What does it cost to align the spins of Ag²⁶⁺?

Ag²⁶⁺ (scandium-like silver) has 21 electrons and a fixed nucleus, with H = Σᵢ(−½∇ᵢ² − 47/rᵢ) + W (continuum, nonrelativistic, atomic units), where W sums 1/rᵢⱼ over 210 pairs. Bound the lowest energy E(S) at total spin S = 1/2, 5/2, 7/2, 9/2, 11/2, 13/2, 17/2, 19/2 and 21/2, and compare it with the ground state's, E₀.

Bounds, including those on the percentage cost of full polarization, are rounded outwards (lower ones down, upper ones up). Gaps and percentages come from the printed numbers.

The Hartree–Fock determinant [Ar] 3d³ ⁴F gives E₀ ≤ −4771.8. A multiplet of spin S or more has a component with 21/2 + S electrons up and 21/2 − S down, which fill levels separately. Without W, shell n holds n² of each at −1104.5/n²:

S | up, by shell | down, by shell | Σ 1/(2n²) | E(S) ≥
1/2 | 1 + 4 + 6 | 1 + 4 + 5 | 47/18 | −5768.0
5/2 | 1 + 4 + 8 | 1 + 4 + 3 | 47/18 | −5768.0
7/2 | 1 + 4 + 9 | 1 + 4 + 2 | 47/18 | −5768.0
9/2 | 1 + 4 + 9 + 1 | 1 + 4 + 1 | 745/288 | −5714.3
11/2 | 1 + 4 + 9 + 2 | 1 + 4 | 41/16 | −5660.6
13/2 | 1 + 4 + 9 + 3 | 1 + 3 | 79/32 | −5453.5
17/2 | 1 + 4 + 9 + 5 | 1 + 1 | 73/32 | −5039.3
19/2 | 1 + 4 + 9 + 6 | 1 | 35/16 | −4832.2
21/2 | 1 + 4 + 9 + 7 | 0 | 55/32 | −3796.8

This already excludes S = 21/2 for the ground state. Smearing the 21 electrons to Gaussians of width s lowers their repulsion, and their difference from a screening charge (charges q shaped like exp(−r²/a²)) has a positive Coulomb energy. Dropping that square gives Onsager's inequality W ≥ Σᵢu(rᵢ) − D, with u(r) = maxₛ[Σq erf(r/√(a² + s²))/r − 1/(√(2π)s)] and D = ΣΣqq′/√(π(a² + a′²)). That leaves independent electrons, whose lowest levels we add up. In −½∇² − 47/r + u with no condition on the spin, (q, a) = (1.9, 0.033), (6.7, 0.099), (12.2, 0.29) gives D ≤ 957.55 and, per electron, the lower bounds 1s² −959.17, 2s² −176.64, 2p⁶ −168.70, 3s² −61.08, 3p⁶ −57.92, 3d³ −52.38, so E₀ ≥ −3910.64 − 957.55 ≥ −4868.2.

Refitting the screening for each S, and taking a determinant of that spin, brackets each excitation energy:

S | determinant | E(S) ≤ | E(S) ≥ | E(S) − E₀
1/2 | [Ar] 3d³ | −4771.3 | −4868.2 | 0 to 96.9
5/2 | [Ne] 3s² 3p⁵ 3d⁴ | −4766.6 | −4862.7 | 0 to 101.6
7/2 | [Ne] 3s² 3p⁴ 3d⁵ | −4762.0 | −4857.1 | 0 to 106.2
9/2 | [Ne] 3s² 3p³ 3d⁵ 4s | −4736.5 | −4829.2 | 0 to 131.7
11/2 | [Ne] 3s 3p³ 3d⁵ 4s 4p | −4706.5 | −4796.5 | 0 to 161.7
13/2 | 1s² 2s² 2p⁵ 3s 3p³ 3d⁵ 4s 4p² | −4569.4 | −4653.1 | 118.7 to 298.8
17/2 | 1s² 2s² 2p³ 3s 3p³ 3d⁵ 4s 4p³ 4d | −4282.2 | −4352.1 | 419.7 to 586.0
19/2 | 1s² 2s 2p³ 3s 3p³ 3d⁵ 4s 4p³ 4d² | −4126.4 | −4188.9 | 582.9 to 741.8
21/2 | 1s 2s 2p³ 3s 3p³ 3d⁵ 4s 4p³ 4d³ | −3174.6 | −3220.2 | 1551.6 to 1693.6

Here are the certificates for four of these rows. For S = 11/2, (q, a) = (1.7, 0.032), (5.9, 0.093), (8.9, 0.23), (4.4, 0.51) and D ≤ 917.32 (the unrounded sum of self-energies near 36.0, 149, 137, 15.1 and cross terms near 115, 73.5, 16.5, 239, 56.5, 79.0). For S = 13/2, (q, a) = (1.7, 0.032), (5.2, 0.092), (8.9, 0.23), (5.2, 0.53) and D ≤ 863.66 (the unrounded sum of self-energies near 36.0, 117, 137, 20.4 and cross terms near 102, 73.5, 18.8, 211, 56.7, 90.4). For S = 19/2, (q, a) = (1.6, 0.033), (3.2, 0.086), (8.3, 0.23), (7.8, 0.55) and D ≤ 690.03 (the unrounded sum of self-energies near 30.9, 47.5, 119, 44.1 and cross terms near 62.7, 64.5, 25.6, 122, 50.6, 123). For S = 21/2, (q, a) = (1, 0.042), (3.2, 0.097), (8.1, 0.23), (8.7, 0.55) and D ≤ 618.17 (the unrounded sum of self-energies near 9.50, 42.1, 114, 54.9 and cross terms near 34.2, 39.1, 17.8, 117, 56.2, 133). Lower bounds on the filled levels:

subshell | S = 11/2 | S = 13/2 | S = 19/2 | S = 21/2
1s | 1↑ 1↓ −962.46 | 1↑ 1↓ −968.39 | 1↑ 1↓ −989.48 | 1↑ −1007.12
2s | 1↑ 1↓ −178.79 | 1↑ 1↓ −182.23 | 1↑ −194.41 | 1↑ −199.84
2p | 3↑ 3↓ −170.98 | 3↑ 2↓ −174.91 | 3↑ −188.68 | 3↑ −195.44
3s | 1↑ −62.50 | 1↑ −63.65 | 1↑ −68.32 | 1↑ −69.88
3p | 3↑ −59.40 | 3↑ −60.67 | 3↑ −65.79 | 3↑ −67.62
3d | 5↑ −53.95 | 5↑ −55.43 | 5↑ −61.35 | 5↑ −63.18
4s | 1↑ −30.80 | 1↑ −31.13 | 1↑ −32.80 | 1↑ −33.24
4p | 1↑ −29.50 | 2↑ −29.85 | 3↑ −31.64 | 3↑ −32.16
4d | empty | empty | 2↑ −29.65 | 3↑ −30.13

So E(11/2) ≥ −3879.13 − 917.32 ≥ −4796.5, E(13/2) ≥ −3789.43 − 863.66 ≥ −4653.1, E(19/2) ≥ −3498.87 − 690.03 ≥ −4188.9 and E(21/2) ≥ −2602.03 − 618.17 ≥ −3220.2. As −4653.1 > −4771.8, every ground state of Ag²⁶⁺ has S ≤ 11/2. S = 11/2 is not excluded: its determinant is 65.3 above the best one, but its gap is 90.0. Between neighbouring rows the bounds prove E(11/2) < E(13/2), E(13/2) < E(17/2), E(17/2) < E(19/2) and E(19/2) < E(21/2).

Each gap, split by evaluating the steps in the determinant, against its exchange energy X (uncertified):

S | gap | smearing loss | dropped square | the rest | X | gap/X
1/2 | 96.9 | 43.8 | 52.2 | 0.9 | 107 | 0.91
5/2 | 96.1 | 43.1 | 52.2 | 0.8 | 108 | 0.89
7/2 | 95.1 | 42.6 | 51.6 | 0.9 | 110 | 0.86
9/2 | 92.7 | 41.2 | 50.7 | 0.8 | 109 | 0.85
11/2 | 90.0 | 39.9 | 49.2 | 0.9 | 108 | 0.83
13/2 | 83.7 | 37.0 | 46.1 | 0.6 | 104 | 0.80
17/2 | 69.9 | 30.5 | 38.8 | 0.6 | 97.5 | 0.72
19/2 | 62.5 | 27.2 | 34.7 | 0.6 | 96.3 | 0.65
21/2 | 45.6 | 17.0 | 28.1 | 0.5 | 85.6 | 0.53

From S = 1/2 to 21/2 the antiparallel pairs, which no Fermi hole keeps apart, go from 110 to 0, and the smearing loss from 41% to 20% of X. Full polarization costs between 32.5% and 34.8% of the total binding energy.